Bounds from concavity in the spinless t–V model on a chain with four-rings, pentagons and four sites per cell at n = 1/2

Spinless fermions move on an infinite one-dimensional lattice with sites A, B, C and D in each cell. Each cell's bonds, with the far end's cell offset in brackets, are of five types:
  α: A–C
  β: A–D
  γ: B–D
  δ: A–A(1)
  ζ: B–D(1), D–B(1)
Coordination numbers are 4 for A and D, 3 for B, and 1 for C.

  H = Σ_bonds [−t T_ij + V q_i q_j],

with T_ij = c†_i c_j + h.c. and q_i = n_i − ½. Here t = 1 and V = 1.5. There are n = 1/2 fermions per site, or 2 per cell, and e is the ground-state energy per site. What do energy bounds at other values of V prove about w = ⟨∂H/∂V⟩ per site, in any ground state at V = 1.5?

Bounds on e and w are rounded outwards (lower ones down, upper ones up). Gaps come from the printed numbers.

Here w = 0.25⟨q_i q_j on α bonds⟩ + 0.25⟨q_i q_j on β bonds⟩ + 0.25⟨q_i q_j on γ bonds⟩ + 0.25⟨q_i q_j on δ bonds⟩ + 0.5⟨q_i q_j on ζ bonds⟩, averaged over equivalent terms. The ground state at V = 1.5 is a trial state at any other V, so e(V) ≤ e(1.5) + (V − 1.5)w. A lower bound at a larger V therefore limits w from below, and one at a smaller V from above.

Lower bounds come from Anderson's argument. In a symmetry-averaged state equivalent terms have equal means, so one cell of H − μ Σ q_i has the same mean as any cluster operator h with the same total coefficient for each type of term. That mean is at least the lowest level of h over all particle numbers. The coefficients are optimized on the sites A0 B0 C0 D0 A1 B1, and then on B0 D0 A1 B1 D1 A2 B2 C2 D2 A3 B3 D3 B4, in 4 s a point. Sites are named by position, so B1 is site B of cell 1. Upper bounds are from matrix-product states of bond dimension up to 56. The gap between the two is given relative to the energy that the upper bound gains over uncorrelated sites, filled at random. These have energy 0.

At V = 1.5, with sites numbered from 1 as listed, the coefficients on six sites, at μ = 0, round to
  h = −T_13 − T_14 − T_24 − T_15 − 2 T_46 + 1.5 q_1 q_3 + 1.5 q_1 q_4 + 1.5 q_2 q_4 + 1.5 q_1 q_5 + 3 q_4 q_6.
With 0, 1, 2, … fermions the lowest levels are about 2.25, −2.64, −4.904, −4.943, −4.904, −2.64, 2.25. The proved minimum gives e ≥ −4.9427/4 ≥ −1.236.

At V = 3, the coefficients on six sites, at μ = 0, round to
  h = −T_13 − T_14 − T_24 − T_15 − 2 T_46 + 3 q_1 q_3 + 3 q_1 q_4 + 3 q_2 q_4 + 3 q_1 q_5 + 6 q_4 q_6.
The levels are about 4.50, −2.95, −6.18, −6.424, −6.18, −2.95, 4.50. The proved minimum gives e ≥ −6.4242/4 ≥ −1.607.

The table's other lower bounds, including all those on 13 sites, come from separate certificates that are not shown. Unless stated otherwise, what follows uses the better lower bound in each row.
V | lower bound, 6 sites | lower bound, 13 sites | upper bound | gap
0 | −0.947 | −0.737 | – | –
0.375 | −1.012 | −0.777 | – | –
0.75 | −1.082 | −0.824 | −0.792 | 4.0%
1.125 | −1.156 | −0.878 | – | –
1.5 | −1.236 | −0.939 | −0.904 | 3.9%
2.25 | −1.411 | −1.085 | – | –
3 | −1.607 | −1.256 | −1.221 | 2.9%
4.5 | −2.046 | −1.645 | – | –
6 | −2.531 | −2.065 | – | –

The chords from V = 1.5 are:
  to 0: w ≤ (−0.904 + 0.737)/1.5 ≤ −0.111
  to 0.375: w ≤ (−0.904 + 0.777)/1.125 ≤ −0.112
  to 0.75: w ≤ (−0.904 + 0.824)/0.75 ≤ −0.106
  to 1.125: w ≤ (−0.904 + 0.878)/0.375 ≤ −0.069
  to 2.25: w ≥ (−1.085 + 0.904)/0.75 ≥ −0.242
  to 3: w ≥ (−1.256 + 0.904)/1.5 ≥ −0.235
  to 4.5: w ≥ (−1.645 + 0.904)/3 ≥ −0.247
  to 6: w ≥ (−2.065 + 0.904)/4.5 ≥ −0.258
So −0.235 ≤ w ≤ −0.112, from V = 3 and 0.375. The trial state has −0.174 (uncertified). With six sites the range is −0.362 to 0.029. The short chord to 2.25 is not the best, and over so small a step the gap 0.035 amounts to 0.047 in w.

At V = 0.75 the best chords go to 2.25 and 0: w ≥ (−1.085 + 0.792)/1.5 ≥ −0.196 and w ≤ (−0.792 + 0.737)/0.75 ≤ −0.073, against −0.126 in the trial state.
At V = 3 the best chords go to 6 and 1.5: w ≥ (−2.065 + 1.221)/3 ≥ −0.282 and w ≤ (−1.221 + 0.939)/1.5 ≤ −0.188, against −0.238 in the trial state.
These two ranges overlap, so they do not prove that w changes at all. Concavity also fills in the table: e(1.875) is at least the average of −0.939 and −1.085, so at least −1.012, and at most −0.904 + 0.375 × (−0.112) ≤ −0.946.